Kerr modes with pair creation on an open chain of five sites

The a are boson annihilation operators, with no limit on the numbers n = a†a. Enclose the lowest eigenvalue E₀ of
  (a) H = 6a₁†a₁ + 6a₂†a₂ − 2a₃†a₃ − 4a₄†a₄ + 6a₅†a₅ + a₁†²a₁² + 3a₂†²a₂² + 2a₃†²a₃² + 2a₄†²a₄² + 3a₅†²a₅² − (6a₁a₂ + 2a₁² + 4a₂a₃ + 2a₂² + 4a₃a₄ + 12a₃² + 6a₄a₅ + 6a₄² + 6a₅² + h.c.)
  (b) H = 6a₁†a₁ + 6a₂†a₂ + 4a₃†a₃ + 6a₄†a₄ + 6a₅†a₅ + a₁†²a₁² + a₂†²a₂² + a₃†²a₃² + a₄†²a₄² + a₅†²a₅² − (6a₁a₂ + 8a₁² + 2a₂a₃ + 8a₂² + 2a₃a₄ + 8a₃² + 6a₄a₅ + 8a₄² + 8a₅² + h.c.)
  (c) H = 2a₁†a₁ − 4a₂†a₂ − 4a₃†a₃ − 4a₄†a₄ + 2a₅†a₅ + 3a₁†²a₁² + 3a₂†²a₂² + 2a₃†²a₃² + 3a₄†²a₄² + 3a₅†²a₅² − (6a₁a₂ + 2a₁² + 3a₂a₃ + 8a₂² + 3a₃a₄ + 6a₃² + 6a₄a₅ + 8a₄² + 2a₅² + h.c.)
  (d) H = 2a₁†a₁ + 6a₂†a₂ + 2a₃†a₃ + 6a₄†a₄ + 2a₅†a₅ + a₁†²a₁² + a₂†²a₂² + 2a₃†²a₃² + a₄†²a₄² + a₅†²a₅² − (2a₁a₂ + 6a₁² + 2a₂a₃ + 3a₂² + 2a₃a₄ + 4a₃² + 2a₄a₅ + 3a₄² + 6a₅² + h.c.)

Bounds are rounded outwards (lower ones down, upper ones up). Percentages come from the rounded numbers as printed.

(a) With |A|² = A†A, put each term that changes the n's into a square:
  6|a₁ − a₂†|² = 6 + 6a₁†a₁ + 6a₂†a₂ − (6a₁a₂ + h.c.)
  2|2a₂ − a₃†|² = 2 + 8a₂†a₂ + 2a₃†a₃ − (4a₂a₃ + h.c.)
  4|a₃ − a₄†|² = 4 + 4a₃†a₃ + 4a₄†a₄ − (4a₃a₄ + h.c.)
  |2a₄ − 3a₅†|² = 9 + 4a₄†a₄ + 9a₅†a₅ − (6a₄a₅ + h.c.)
  |−2 + a₁²|² = 4 + a₁†²a₁² − (2a₁² + h.c.)
  |−2 + a₂²|² = 4 + a₂†²a₂² − (2a₂² + h.c.)
  (3/2)|−8 + a₃²|² = 96 + (3/2)a₃†²a₃² − (12a₃² + h.c.)
  |−6 + a₄²|² = 36 + a₄†²a₄² − (6a₄² + h.c.)
  (3/5)|−5 + 2a₅²|² = 15 + (12/5)a₅†²a₅² − (6a₅² + h.c.)
Since a†²a² = n(n − 1), what is left is −176 and a function of each whole number n:
  nothing on site 1
  2n₂(n₂ − 1) − 8n₂ ≥ −12, at n₂ = 2
  (1/2)n₃(n₃ − 1) − 8n₃ ≥ −36, at n₃ = 8
  n₄(n₄ − 1) − 12n₄ ≥ −42, at n₄ = 6
  (3/5)n₅(n₅ − 1) − 3n₅ ≥ −27/5, at n₅ = 3
The squares are nonnegative, so adding all this gives E₀ ≥ −1357/5 = −271.4.

For an upper bound, take coherent states with α = (1.5, 1.5, 3, 2.5, 1.5), which replace each a and a† by its α. Then ⟨H⟩ = 6·2.25 + 6·2.25 − 2·9 − 4·6.25 + 6·2.25 + 5.0625 + 3·5.0625 + 2·81 + 2·39.0625 + 3·5.0625 − 12·2.25 − 4·2.25 − 8·4.5 − 4·2.25 − 8·7.5 − 24·9 − 12·3.75 − 12·6.25 − 12·2.25 = −230.9375.

Hence −271.4 ≤ E₀ ≤ −230.9375, a gap of 18% of the trial energy's depth below the vacuum (at 0).

(b) Take
  6|a₁ − a₂†|² = 6 + 6a₁†a₁ + 6a₂†a₂ − (6a₁a₂ + h.c.)
  2|a₂ − a₃†|² = 2 + 2a₂†a₂ + 2a₃†a₃ − (2a₂a₃ + h.c.)
  2|a₃ − a₄†|² = 2 + 2a₃†a₃ + 2a₄†a₄ − (2a₃a₄ + h.c.)
  6|a₄ − a₅†|² = 6 + 6a₄†a₄ + 6a₅†a₅ − (6a₄a₅ + h.c.)
  |−8 + a₁²|² = 64 + a₁†²a₁² − (8a₁² + h.c.)
  (8/9)|−9 + a₂²|² = 72 + (8/9)a₂†²a₂² − (8a₂² + h.c.)
  |−8 + a₃²|² = 64 + a₃†²a₃² − (8a₃² + h.c.)
  (8/9)|−9 + a₄²|² = 72 + (8/9)a₄†²a₄² − (8a₄² + h.c.)
  |−8 + a₅²|² = 64 + a₅†²a₅² − (8a₅² + h.c.)
What is left is −352 and
  nothing on site 1
  (1/9)n₂(n₂ − 1) − 2n₂ ≥ −10, at n₂ = 9
  nothing on site 3
  (1/9)n₄(n₄ − 1) − 2n₄ ≥ −10, at n₄ = 9
  nothing on site 5
So E₀ ≥ −372.

For an upper bound, take coherent states with α = (3, 3, 3, 3, 3). Then ⟨H⟩ = 6·9 + 6·9 + 4·9 + 6·9 + 6·9 + 81 + 81 + 81 + 81 + 81 − 12·9 − 16·9 − 4·9 − 16·9 − 4·9 − 16·9 − 12·9 − 16·9 − 16·9 = −351.

Hence −372 ≤ E₀ ≤ −351, a gap of 6.0% of the trial energy's depth below the vacuum (at 0).

(c) Take
  |3a₁ − 2a₂†|² = 4 + 9a₁†a₁ + 4a₂†a₂ − (6a₁a₂ + h.c.)
  3|a₂ − a₃†|² = 3 + 3a₂†a₂ + 3a₃†a₃ − (3a₂a₃ + h.c.)
  3|a₃ − a₄†|² = 3 + 3a₃†a₃ + 3a₄†a₄ − (3a₃a₄ + h.c.)
  (1/2)|3a₄ − 4a₅†|² = 8 + (9/2)a₄†a₄ + 8a₅†a₅ − (6a₄a₅ + h.c.)
  |−2 + a₁²|² = 4 + a₁†²a₁² − (2a₁² + h.c.)
  (4/9)|−9 + 2a₂²|² = 36 + (16/9)a₂†²a₂² − (8a₂² + h.c.)
  |−6 + a₃²|² = 36 + a₃†²a₃² − (6a₃² + h.c.)
  (8/5)|−5 + a₄²|² = 40 + (8/5)a₄†²a₄² − (8a₄² + h.c.)
  (1/3)|−3 + 2a₅²|² = 3 + (4/3)a₅†²a₅² − (2a₅² + h.c.)
What is left is −137 and
  2n₁(n₁ − 1) − 7n₁ ≥ −10, at n₁ = 2
  (11/9)n₂(n₂ − 1) − 11n₂ ≥ −275/9, at n₂ = 5
  n₃(n₃ − 1) − 10n₃ ≥ −30, at n₃ = 5
  (7/5)n₄(n₄ − 1) − (23/2)n₄ ≥ −59/2, at n₄ = 5
  (5/3)n₅(n₅ − 1) − 6n₅ ≥ −26/3, at n₅ = 2
So E₀ ≥ −4423/18 ≥ −245.7223.

For an upper bound, take coherent states with α = (1.4, 2.2, 2.4, 2.2, 1.4). Then ⟨H⟩ = 2·1.96 − 4·4.84 − 4·5.76 − 4·4.84 + 2·1.96 + 3·3.8416 + 3·23.4256 + 2·33.1776 + 3·23.4256 + 3·3.8416 − 12·3.08 − 4·1.96 − 6·5.28 − 16·4.84 − 6·5.28 − 12·5.76 − 12·3.08 − 16·4.84 − 4·1.96 = −200.9216.

Hence −245.7223 ≤ E₀ ≤ −200.9216, a gap of 22% of the trial energy's depth below the vacuum (at 0).

(d) Take
  2|a₁ − a₂†|² = 2 + 2a₁†a₁ + 2a₂†a₂ − (2a₁a₂ + h.c.)
  |2a₂ − a₃†|² = 1 + 4a₂†a₂ + a₃†a₃ − (2a₂a₃ + h.c.)
  2|a₃ − a₄†|² = 2 + 2a₃†a₃ + 2a₄†a₄ − (2a₃a₄ + h.c.)
  |2a₄ − a₅†|² = 1 + 4a₄†a₄ + a₅†a₅ − (2a₄a₅ + h.c.)
  |−6 + a₁²|² = 36 + a₁†²a₁² − (6a₁² + h.c.)
  |−3 + a₂²|² = 9 + a₂†²a₂² − (3a₂² + h.c.)
  (4/21)|−7 + 3a₃²|² = 28/3 + (12/7)a₃†²a₃² − (4a₃² + h.c.)
  |−3 + a₄²|² = 9 + a₄†²a₄² − (3a₄² + h.c.)
  |−6 + a₅²|² = 36 + a₅†²a₅² − (6a₅² + h.c.)
What is left is −316/3 and
  nothing on site 1
  nothing on site 2
  (2/7)n₃(n₃ − 1) − n₃ ≥ −10/7, at n₃ = 2
  nothing on site 4
  n₅ ≥ 0, at n₅ = 0
So E₀ ≥ −2242/21 ≥ −106.7620.

For an upper bound, take coherent states with α = (2.5, 1.5, 1.5, 1.5, 2.5). Then ⟨H⟩ = 2·6.25 + 6·2.25 + 2·2.25 + 6·2.25 + 2·6.25 + 39.0625 + 5.0625 + 2·5.0625 + 5.0625 + 39.0625 − 4·3.75 − 12·6.25 − 4·2.25 − 6·2.25 − 4·2.25 − 8·2.25 − 4·3.75 − 6·2.25 − 12·6.25 = −88.125.

Hence −106.7620 ≤ E₀ ≤ −88.125, a gap of 21% of the trial energy's depth below the vacuum (at 0).